Weighted clusters for the spin-1/2 Heisenberg model in a field on a bond-depleted honeycomb lattice, J = (1, 1, 1, 1), h = 0.8

Spins 1/2 sit on an infinite honeycomb lattice with 1/6 of its bonds removed. Its 2D cell has eight sites (A1 to A4, B1 to B4), and B2(0,1) is B2 shifted by (0,1) cells. Each cell's ten bonds form four symmetry classes:
class 1, J₁ = 1: A1–B4, A2–B1, A3–B2, A4–B3 (making dimers)
class 2, J₂ = 1: B1–B2(0,1), B3–B4(0,−1) (making dimers)
class 3, J₃ = 1: A1–A4, A2–A3 (making dimers)
class 4, J₄ = 1: A1–A2, A3–A4(1,0) (making dimers)
H = Σ J Sᵢ·Sⱼ − h Σ Sᶻᵢ counts each bond once, with h = 0.8 and ħ = 1. Bound the ground-state energy per site, e.

Bounds are rounded outwards (lower ones down, upper ones up), and the levels in the term-by-term sum down. Unless stated otherwise, gaps and percentages come from the printed numbers.

Let c₁, c₂, c₃, c₄ be the means of ⟨S·S⟩ over each class and m(A), m(B) those of ⟨Sᶻ⟩ over each letter's sites. Then e = 0.5 c₁ + 0.25 c₂ + 0.25 c₃ + 0.25 c₄ − 0.4 m(A) − 0.4 m(B). Let each bond take the field (4/15)|J| from an A site and 0.4 |J| from a B site. One bond splits by its total Sᶻ, with levels −0.25 ± √(0.5² + (1/15)²), −1/12, 7/12 in class 1; −0.75, 0.25, −0.15, 0.65 in class 2; −0.75, 0.25, −1/60, 31/60 in classes 3 and 4. Term by term, e ≥ −(1/2) × 0.7545 − (3/4) × 0.75 > −0.9398.

Any state bounds e from above. These repeat a unit along the given cell vectors, perhaps with commuting or disjoint gates on top, so that interval arithmetic can evaluate them on the infinite lattice.
optimized unit | repeated by | e ≤
eight unentangled spins | (1,0) (0,1) | −0.3806
eight spins with 10 commuting gates exp(−iθSᶻSᶻ), one a bond, in local axes | (1,0) (0,1) | −0.4971
one 16-site cluster | (1,0) (0,2) | −0.4978
one 16-site cluster joined by three 4-site gates | (1,1) (1,−1) | −0.5197

For Anderson's cluster bound, spread one cell's total couplings, 4 for c₁, 2 for c₂, 2 for c₃, 2 for c₄, −3.2 for m(A) and −3.2 for m(B), over the matching terms in a cluster, to make an operator W. Averaged over its symmetry copies, ⟨W⟩ = 8e in the ground state, so e ≥ λ/8 for its lowest eigenvalue λ. The weights can be tuned, and other terms added with weights that cancel over equivalent places, since neither changes that average. These are five of 38 clusters tried with tuned weights, each the best trade-off of bound and simplicity in its size range, except IV, picked as a weaker contrast:
I, B1 with its two neighbours and four further sites: B1, A2, B2(0,1), A3(0,1), A1, A3, B4
II, B1 with its two neighbours and six further sites: B1, A2, B2(0,1), A3(0,1), A1, A3, A4(1,0), B4, B2
III, B1 with its two neighbours and nine further sites: B1, A2, B2(0,1), A3(0,1), A1, A3, A4(1,0), B4, A4(1,1), A4, B2, B3(0,1)
IV, a class-4 bond with its four neighbours and six further sites: A1, A2, A3, A4, B1, B4, B2, B3, B2(0,1), B3(0,1), A3(−1,0), A4(1,0)
V, a decagon with four of its six neighbours: A1, A2, A3, B2, B1(0,−1), A2(0,−1), A1(0,−1), B4(0,−1), B3, A4, A3(−1,0), A4(1,0), A3(0,−1), A4(0,−1)

The table has certified lower bounds on e, with the number of free weights in brackets. The gap is from a row's best bound to the best trial state's energy, relative to that energy's magnitude, 0.5197.
cluster | sites | bonds by class | equal weights | tuned weights | added pair terms | added three-site terms | gap | seconds
I | 7 | 3+1+1+1 | −0.6313 | −0.5661 (7) | −0.5626 (15) | −0.5605 (31) | 7.9% | 0.7
II | 9 | 4+1+1+2 | −0.6681 | −0.5559 (11) | −0.5498 (31) | −0.5483 (87) | 5.5% | 3
III | 12 | 4+2+2+3 | −0.6220 | −0.5476 (17) | −0.5410 (71) | not run | 4.1% | 10
IV | 12 | 4+2+2+3 | −0.6434 | −0.5514 (6) | −0.5474 (20) | −0.5462 (60) | 5.1% | 6
V | 14 | 4+2+4+4 | −0.6042 | −0.5473 (9) | −0.5403 (39) | not run | 4.0% | 25
On V, tuned weights close 67% of the gap from −0.6042 and added pair terms 8.3%.

Number the sites of V from 1 to 14. Each row's terms share its weight evenly.
for | terms | equal weight | mean in a ground state of that W | tuned weight
c₁ | 3–4, 9–10 | 2 | −0.563 | 1.25
c₁ | 5–6, 7–8 | 2 | −0.581 | 2.75
c₂ | 4–5, 8–9 | 2 | −0.184 | 2
c₃ | 1–10, 2–3 | 1 | −0.205 | 0.54
c₃ | 6–13, 7–14 | 1 | −0.296 | 1.46
c₄ | 1–2 | 0.5 | −0.629 | 0.05
c₄ | 3–12, 10–11 | 1 | −0.300 | 0.44
c₄ | 6–7 | 0.5 | −0.124 | 1.51
m(A) | 1, 2 | −0.64 | 0.029 | −0.15
m(A) | 3, 10 | −0.64 | −0.134 | −0.63
m(A) | 6, 7 | −0.64 | −0.105 | −2
m(A) | 11, 12 | −0.64 | 0.422 | −0.09
m(A) | 13, 14 | −0.64 | 0.414 | −0.33
m(B) | 4, 9 | −1.6 | 0.199 | −1.35
m(B) | 5, 8 | −1.6 | 0.175 | −1.85
Equal weights let m(A) be −0.134 on site 3 but 0.422 on the equivalent site 11. Tuning gives these two terms the weights −0.32 and −0.045, and both means become 0.071 in a mixture of the tuned W's lowest states. For total Sᶻ = 0, 1, 2, 3, 4, W's lowest levels are −4.3465, −4.3780, −4.3796, −4.3173, −4.0227, and no other sector goes below the least of them. With these rounded weights, interval Cholesky factorization proves W ≥ −4.3796, so e ≥ −0.5475. The table's −0.5473 comes from a separate certificate, with the weights tuned to seven decimals.

That optimum still tells apart operators that the lattice makes equivalent. Added terms equalize the sets (a), (b) and (c) in turn, each the best of up to four tried, using five of the 30 further free weights.
set | added terms | mean just before its turn | weight
(a) | SˣSˣ + SʸSʸ on 3–10 | −0.100 | 0.367
(a) | SˣSˣ + SʸSʸ on 13–14 | −0.246 | −0.367
(b) | SˣSˣ + SʸSʸ on 1–3, 2–10 | 0.168 | −0.047
(b) | SˣSˣ + SʸSʸ on 1–11, 2–12 | 0.235 | 0.463
(b) | SˣSˣ + SʸSʸ on 6–14, 7–13 | 0.135 | −0.416
(c) | Sᶻ₁Sᶻ₃, Sᶻ₂Sᶻ₁₀ | 0.041 | −0.137
(c) | Sᶻ₁Sᶻ₁₁, Sᶻ₂Sᶻ₁₂ | 0.100 | 0.282
(c) | Sᶻ₆Sᶻ₁₄, Sᶻ₇Sᶻ₁₃ | 0.037 | −0.145
The 15 earlier weights are now 1.7, 2.3, 2, 0.856, 1.144, 0.011, 0.811, 1.178, −0.188, −1.015, −1.616, −0.165, −0.216, −1.487, −1.713. With this rounding, W ≥ −4.3262, so e ≥ −0.5408, a gain of 0.0067. With unrounded weights, the three steps bring 49.8%, 28.7% and 21.5% of the gain. The table's −0.5403 comes from a separate certificate, with all 39 free weights tuned to seven decimals.

The best lower bound is the table's entry for V with added pair terms, whose certificate isn't printed. So −0.5403 ≤ e ≤ −0.5197, which is 0.1391 to 0.1597 below the unentangled state's −0.3806. Diagonalizing 16 sites with periods (1,1) (1,−1) gives an uncertified −0.5292.
uncertified mean | optimum of cluster V | best trial state | difference × coefficient in e
c₁ | −0.3820 | −0.3644 | 0.0088
c₂ | −0.4100 | −0.4085 | 0.0004
c₃ | −0.3617 | −0.3156 | 0.0115
c₄ | −0.3293 | −0.3124 | 0.0042
m(A) | 0.0758 | 0.0833 | −0.0030
m(B) | 0.1091 | 0.1129 | −0.0015
The last column adds up to 0.0204, which differs from cluster V's gap of 0.0206 owing to rounding.

Retuning cluster III, without added terms, at other values of h gives these bounds, beside some of its uncertified means:
h | e ≥ | m(A) | m(B)
0.2 | −0.5158 | 0.02 | 0.02
0.4 | −0.5217 | 0.04 | 0.04
0.6 | −0.5322 | 0.06 | 0.07
1 | −0.5680 | 0.10 | 0.14
1.2 | −0.5950 | 0.12 | 0.19
1.6 | −0.6713 | 0.15 | 0.32
Used as a trial state at another h, the original ground state has energy e + (−0.5 m(A) − 0.5 m(B))(h − 0.8), which can't be below that row's bound. Since e ≤ −0.5197, h = 1.2 gives 0.5 m(A) + 0.5 m(B) ≤ (−0.5950 + 0.5197)/(−0.4) ≤ 0.189 and h = 0.2 gives 0.5 m(A) + 0.5 m(B) ≥ (−0.5158 + 0.5197)/0.6 ≥ 0.006.